Testing ten moments of four fermion modes

The c are fermion operators, and n = c†c. Does any state have these means?
  (a) ⟨n₁⟩ = 0.32, ⟨n₃⟩ = 0.04, ⟨n₄⟩ = 0.84, ⟨n₁n₃⟩ = 0, ⟨n₂n₄⟩ = 0.64, ⟨n₃n₄⟩ = 0.04, ⟨c†₁c₃⟩ = 0.08, ⟨n₃c†₂c₄⟩ = 0, ⟨n₄c†₁c₃⟩ = −0.32, ⟨c†₁c†₂c₄c₃⟩ = 0.18
  (b) ⟨n₁⟩ = 0.32, ⟨n₃⟩ = 0.28, ⟨n₄⟩ = 0.72, ⟨n₁n₃⟩ = 0.22, ⟨n₂n₄⟩ = 0.32, ⟨n₃n₄⟩ = 0.18, ⟨c†₁c₃⟩ = −0.04, ⟨n₃c†₂c₄⟩ = −0.12, ⟨n₄c†₁c₃⟩ = 0.24, ⟨c†₁c†₂c₄c₃⟩ = 0.02
  (c) ⟨n₁⟩ = 0.66, ⟨n₃⟩ = 0.42, ⟨n₄⟩ = 0.56, ⟨n₁n₃⟩ = 0.04, ⟨n₂n₄⟩ = 0.36, ⟨n₃n₄⟩ = 0.14, ⟨c†₁c₃⟩ = 0.14, ⟨n₃c†₂c₄⟩ = −0.26, ⟨n₄c†₁c₃⟩ = 0.32, ⟨c†₁c†₂c₄c₃⟩ = 0.12
  (d) ⟨n₁⟩ = 0.9, ⟨n₃⟩ = 0.5, ⟨n₄⟩ = 0.7, ⟨n₁n₃⟩ = 0, ⟨n₂n₄⟩ = 0.3, ⟨n₃n₄⟩ = 0.4, ⟨c†₁c₃⟩ = −0.3, ⟨n₃c†₂c₄⟩ = −0.3, ⟨n₄c†₁c₃⟩ = 0.2, ⟨c†₁c†₂c₄c₃⟩ = 0.2

(a) For A = x₁·c†₂c₄ + x₂·c†₃c₁ + x₃·n₃ + x₄·n₄ with real x, every state has ⟨A†A⟩ = xᵀMx ≥ 0 (the G condition). Here Mᵢⱼ is the real part of ⟨Oᵢ†Oⱼ⟩, for the operators O in A. The given means are real, so the adjoint of each operator has the same mean:
  M₁₁ = ⟨n₄⟩ − ⟨n₂n₄⟩; M₁₂ = ⟨c†₁c†₂c₄c₃⟩; M₁₃ = ⟨n₃c†₂c₄⟩; M₁₄ = 0
  M₂₂ = ⟨n₁⟩ − ⟨n₁n₃⟩; M₂₃ = ⟨c†₁c₃⟩; M₂₄ = ⟨n₄c†₁c₃⟩
  M₃₃ = ⟨n₃⟩; M₃₄ = ⟨n₃n₄⟩
  M₄₄ = ⟨n₄⟩
With the given numbers, M = [[0.2, 0.18, 0, 0], [0.18, 0.32, 0.08, −0.32], [0, 0.08, 0.04, 0.04], [0, −0.32, 0.04, 0.84]]. No principal 2 × 2 minor is negative. Completing squares,
  50xᵀMx = (1/10)(10x₁ + 9x₂)² + 2(2x₂ + x₃ + x₄)² + 10(−x₂ + 2x₄)² − (101/10)x₂².

The squared forms are independent, so a negative coefficient makes xᵀMx negative for some x, and no state has these means. For example, A = 2n₃ − n₄ + c†₂c₄ − 2c†₃c₁ demands 4⟨n₁⟩ + 4⟨n₃⟩ + 2⟨n₄⟩ − 8⟨c†₁c₃⟩ − 4⟨n₁n₃⟩ − ⟨n₂n₄⟩ − 4⟨n₃n₄⟩ + 4⟨n₃c†₂c₄⟩ + 4⟨n₄c†₁c₃⟩ − 4⟨c†₁c†₂c₄c₃⟩ ≥ 0, but 4·0.32 + 4·0.04 + 2·0.84 − 8·0.08 − 0.64 − 4·0.04 + 4·(−0.32) − 4·0.18 = −0.32.

(b) With the given numbers, M = [[0.4, 0.02, −0.12, 0], [0.02, 0.1, −0.04, 0.24], [−0.12, −0.04, 0.28, 0.18], [0, 0.24, 0.18, 0.72]]. Completing squares,
  50xᵀMx = (1/4)(4x₂ + 3x₃ + 12x₄)² + (x₁ + x₂ − 5x₃)² + (1/19)(19x₁ − x₃)² − (1011/76)x₃².

No state has these means: A = n₃ − n₄ + 2c†₃c₁ demands 4⟨n₁⟩ + ⟨n₃⟩ + ⟨n₄⟩ + 4⟨c†₁c₃⟩ − 4⟨n₁n₃⟩ − 2⟨n₃n₄⟩ − 4⟨n₄c†₁c₃⟩ ≥ 0, but 4·0.32 + 0.28 + 0.72 + 4·(−0.04) − 4·0.22 − 2·0.18 − 4·0.24 = −0.08.

(c) With the given numbers, M = [[0.2, 0.12, −0.26, 0], [0.12, 0.62, 0.14, 0.32], [−0.26, 0.14, 0.42, 0.14], [0, 0.32, 0.14, 0.56]]. Completing squares,
  50xᵀMx = (1/10)(10x₁ + 6x₂ − 13x₃)² + (1/28)(16x₂ + 7x₃ + 28x₄)² + (1/940)(216x₂ + 47x₃)² − (10323/329)x₂².

No state has these means: A = 2n₃ + 2c†₂c₄ − c†₃c₁ demands ⟨n₁⟩ + 4⟨n₃⟩ + 4⟨n₄⟩ − 4⟨c†₁c₃⟩ − ⟨n₁n₃⟩ − 4⟨n₂n₄⟩ + 8⟨n₃c†₂c₄⟩ − 4⟨c†₁c†₂c₄c₃⟩ ≥ 0, but 0.66 + 4·0.42 + 4·0.56 − 4·0.14 − 0.04 − 4·0.36 + 8·(−0.26) − 4·0.12 = −0.02.

(d) With the given numbers, M = [[0.4, 0.2, −0.3, 0], [0.2, 0.9, −0.3, 0.2], [−0.3, −0.3, 0.5, 0.4], [0, 0.2, 0.4, 0.7]]. Completing squares,
  10xᵀMx = (1/4)(4x₁ + 2x₂ − 3x₃)² + (1/7)(2x₂ + 4x₃ + 7x₄)² + (1/364)(−74x₂ + 13x₃)² − (99/13)x₂².

No state has these means: A = 3n₃ − 2n₄ + 2c†₂c₄ + c†₃c₁ demands ⟨n₁⟩ + 9⟨n₃⟩ + 8⟨n₄⟩ + 6⟨c†₁c₃⟩ − ⟨n₁n₃⟩ − 4⟨n₂n₄⟩ − 12⟨n₃n₄⟩ + 12⟨n₃c†₂c₄⟩ − 4⟨n₄c†₁c₃⟩ + 4⟨c†₁c†₂c₄c₃⟩ ≥ 0, but 0.9 + 9·0.5 + 8·0.7 + 6·(−0.3) − 4·0.3 − 12·0.4 + 12·(−0.3) − 4·0.2 + 4·0.2 = −0.4.